Quantum bond vibrations in a C₁₄H₈ skeleton with one four-membered ring, two five-membered rings and one six-membered ring

In a Su–Schrieffer–Heeger model without Coulomb terms, 14 π electrons in all, each of spin ½, move on 14 carbon atoms, bonded along 1–2–3–4–5–6–7–8–1, 2–6, 4–12–11–10–9–5, 9–14–13–10. The one-electron matrix h has −t on each of the 17 bonds, and each t is the coordinate of its own untruncated oscillator, with the potential (t − 1)²/κ and the quantum ω. In units of an unstrained bond's hopping, κ = 0.8 and ω = 0.05. Enclose the ground energy E, counted from the free oscillators' zero-point energy.

Bounds are rounded outwards (lower ones down, upper ones up), and both terms of a bond's energy are rounded so as to lower it. The tables' gaps come from the printed numbers.

At t = 1, det(x + h) = (x − 1)(x¹³ + x¹² − 16x¹¹ − 16x¹⁰ + 92x⁹ + 88x⁸ − 234x⁷ − 198x⁶ + 262x⁵ + 166x⁴ − 108x³ − 28x² + 9x + 1). The occupied Hückel levels are −2.565, −2.151, −1.619, −1.242, −1.000, −0.553, −0.305, which before rounding give −18.868. A Lewis structure that doubles 1–8, 2–3, 4–5, 6–7, 9–14, 10–13, 11–12, at t = 1.8, gives E ≤ −7·2.8 = −19.6.

At any geometry the electrons' energy is at least −tr|X|, with X = h − μ, and tr|X| ≤ tr(A + XA⁻¹X)/2 for every matrix A > 0. That is quadratic in the t's, so H lies above a set of softened harmonic oscillators. For μ = 0 and a diagonal A, each atom adds −A/2. A bond gains −ct², with c the mean of 1/A on its two atoms, and its ground energy is −c/(1 − κc) + (ω/2)(√(1 − κc) − 1).
A = 2.4, as in McClelland's bound, gives E ≥ −14·1.2 − 17(0.625 + 0.0046) = −27.5032. Better, take A = 2.2 on the eight atoms with two bonds and 2.6 on the six atoms with three bonds:
four bonds of type 2–2: c = 5/11, 1 − κc = 7/11, energy −0.7143 − 0.0051
eight bonds of type 2–3: c = 60/143, 1 − κc = 95/143, energy −0.6316 − 0.0047
five bonds of type 3–3: c = 5/13, 1 − κc = 9/13, energy −0.5556 − 0.0042
So E ≥ −(8·2.2 + 6·2.6)/2 − 4·0.7194 − 8·0.6363 − 5·0.5598 = −27.367.

From above, relaxing the bonds to t = 1 + κp, with p the bond order, moves the levels to −3.65, −3.07, −2.35, −1.83, −1.54, −0.90, −0.73, at an elastic cost of 4.725. From the unrounded levels, that determinant gives E ≤ −23.417, and mixing in states with one phonon and one electron–hole pair gives E ≤ −23.451 (20 ms). The unrounded levels' HOMO–LUMO gap goes from 0.399 to 1.005. The tables give upper minus lower bound relative to the upper bound's gain over Hückel, here 4.583. The choice A = |X|, with μ at the Fermi level, makes the inequality exact at one geometry. At the relaxed one its diagonal is 1.87, 2.23, 1.80, 2.26, 2.22, 2.17, 1.85, 1.96, 2.10, 2.12, 2.01, 1.91, 1.82, 1.83. The first two rows are worked above, and the last bound is a separate certificate with a full matrix A.
A | E ≥ | gap
a number | −27.5032 | 88%
by number of bonds | −27.367 | 85%
|X| with every t ≈ 1.44 | no bound: the oscillators are unstable | undefined
|X| at the relaxed geometry | no bound: the oscillators are unstable | undefined
optimized (80 ms) | −23.584 | 2.9%

The optimized A leaves frequencies of 0.22 to 0.84 times ω. Against the determinant it loses 0.167, 2.0% of that in the potential's minimum and 98.0% in zero-point energy, while the phonon admixture gains 0.034. Uncertified:
bonds | Hückel p | relaxed t | mean t in the lower bound
1–2 | 0.51 | 1.31 | 1.33
1–8 | 0.71 | 1.66 | 1.64
2–3 | 0.60 | 1.60 | 1.57
2–6 | 0.47 | 1.33 | 1.34
3–4 | 0.56 | 1.34 | 1.36
4–5 | 0.42 | 1.36 | 1.36
4–12 | 0.62 | 1.56 | 1.54
5–6 | 0.43 | 1.26 | 1.27
5–9 | 0.70 | 1.60 | 1.58
6–7 | 0.64 | 1.62 | 1.59
7–8 | 0.59 | 1.36 | 1.38
9–10 | 0.41 | 1.38 | 1.37
9–14 | 0.36 | 1.16 | 1.18
10–11 | 0.69 | 1.60 | 1.58
10–13 | 0.37 | 1.17 | 1.19
11–12 | 0.61 | 1.45 | 1.46
13–14 | 0.75 | 1.73 | 1.71

one change | range of relaxed t | E ≥, relaxed A | E ≥, optimized A | E ≤ | gap
ω = 0.03 | as above | unstable | −23.518 | −23.437 | 1.8%
ω = 0.3 | as above | unstable | −24.336 | −23.595 | 16%
ω = 0.5 | as above | unstable | −24.876 | −23.690 | 25%
ω = 1 | as above | unstable | −26.084 | −23.877 | 44%
κ = 0.1 | 1.03 to 1.08 | −19.449 | −19.449 | −19.426 | 4.1%
κ = 0.2 | 1.06 to 1.16 | −20.032 | −20.031 | −19.987 | 3.9%
κ = 0.3 | 1.09 to 1.25 | −20.616 | −20.615 | −20.552 | 3.7%
κ = 1.2 | 1.20 to 2.13 | unstable | −26.028 | −25.860 | 2.4%
κ = 1.5 | 1.21 to 2.44 | unstable | −27.900 | −27.708 | 2.2%